Two electrons in an elliptic quantum dot

Two electrons in a trap with frequencies 1 and 2 have the relative Hamiltonian H = p² + ¼[x² + 4y²] + λ/r on ℝ², in oscillator units, with λ = 14. E₁ ≤ E₂ ≤ … are its triplet levels that are even in x and odd in y.

Bounds, including ρ, are rounded outwards (lower ones down, upper ones up). Gaps come from the printed numbers.

At λ = 0, the levels (i + ½) + 2(j + ½), with i even and j odd, begin with 3.5 at (0, 1), 5.5 at (2, 1), 7.5 at (0, 3), 7.5 at (4, 1), 9.5 at (2, 3), 9.5 at (6, 1), 11.5 at (0, 5), 11.5 at (4, 3), 11.5 at (8, 1) and 13.5 at (2, 5). The tangent 14/r ≥ 21/3.05 − 7r²/3.05³ takes 0.98687 off each squared trap frequency, leaving modes 0.1146 and 1.7358. So E₁ ≥ 9.546 from 6.8852 + 0.5 × 0.1146 + 1.5 × 1.7358 and E₂ ≥ 9.775 from 6.8852 + 2.5 × 0.1146 + 1.5 × 1.7358.

Trial functions are rᵏ sin lθ exp(−0.35r²), with θ the angle from the x axis and |l| ≤ k ≤ D. H sends rᵏ to (l² − k²)rᵏ⁻² + λrᵏ⁻¹ + (1.4k + 1.4)rᵏ + (0.51 − 0.75 cos²θ)rᵏ⁺², and between l = 1, 3 and 5, cos²θ has diagonal 1/4, 1/2, 1/2 and couplings 1/4 and 1/4.

Levels rise with λ, and if Eₙ₊₁ ≥ ρ, a state with mean η < ρ and variance σ² proves Eₙ ≥ η − σ²/(ρ − η). So start from E₁₀ ≥ 13.5, and raise λ while the Ritz value of E₉ (D = 28) stays under that.
λ | Ritz values just below η | η − σ²/(ρ − η) | from here on
3.5 | 10.71, 11.07, 12.59, 12.80 | 13.4479 − (1.6×10⁻⁸)/(13.5 − 13.4479) | E₉ ≥ 13.447
5 | 10.42, 11.22, 11.74, 13.05 | 13.3423 − (1.0×10⁻⁷)/(13.447 − 13.3423) | E₈ ≥ 13.342
5.75 | 9.76, 10.78, 11.47, 12.07 | 13.2745 − (5.7×10⁻⁸)/(13.342 − 13.2745) | E₇ ≥ 13.274
8.25 | 9.46, 10.72, 11.87, 12.30 | 13.1651 − (1.4×10⁻⁸)/(13.274 − 13.1651) | E₆ ≥ 13.165
10.75 | 9.20, 10.54, 11.67, 12.83 | 13.1151 − (1.3×10⁻⁸)/(13.165 − 13.1151) | E₅ ≥ 13.115
11.25 | 9.38, 10.75, 11.87 | 13.0142 − (2.5×10⁻⁹)/(13.115 − 13.0142) | E₄ ≥ 13.014
14 | 10.33, 11.79 | 12.9214 − (2.3×10⁻⁹)/(13.014 − 12.9214) | E₃ ≥ 12.921

At λ = 14, take ρ = 12.921. On the lowest two Ritz vectors, each negative eigenvalue μ of H − ρ against (H − ρ)² gives one of Lehmann's lower bounds ρ + 1/μ, from E₂ down. E₁'s gap is relative to its Coulomb shift 6.83.
D | functions | E₂ | E₁ | σ² for E₁ | gap | time
4 | 6 | [10.73, 13.07] | ≤ 10.964 | 1.4 | – | 6 ms
6 | 12 | [10.92, 12.32] | [9.49, 10.50] | 0.65 | 15% | 9 ms
8 | 20 | [11.27, 11.96] | [10.23, 10.37] | 0.19 | 2.0% | 10 ms
12 | 42 | [11.750, 11.800] | [10.3314, 10.3334] | 0.0049 | 0.029% | 20 ms
16 | 72 | [11.79310, 11.79399] | [10.332958, 10.332976] | 4.5×10⁻⁵ | 0.00026% | 40 ms
24 | 156 | [11.793918526, 11.793918569] | [10.332973100, 10.332973101] | 9.9×10⁻¹⁰ | 1.5×10⁻⁸% | 0.10 s
Neither 5.5 nor 9.775 could have served as Temple's ρ for E₁. E₁'s trial state has weights 0.2480, 0.5293, 0.1858, 0.0326, 0.0039, 0.0004 in l = 1, 3, 5, 7, 9, 11, and under 0.0001 in each other l.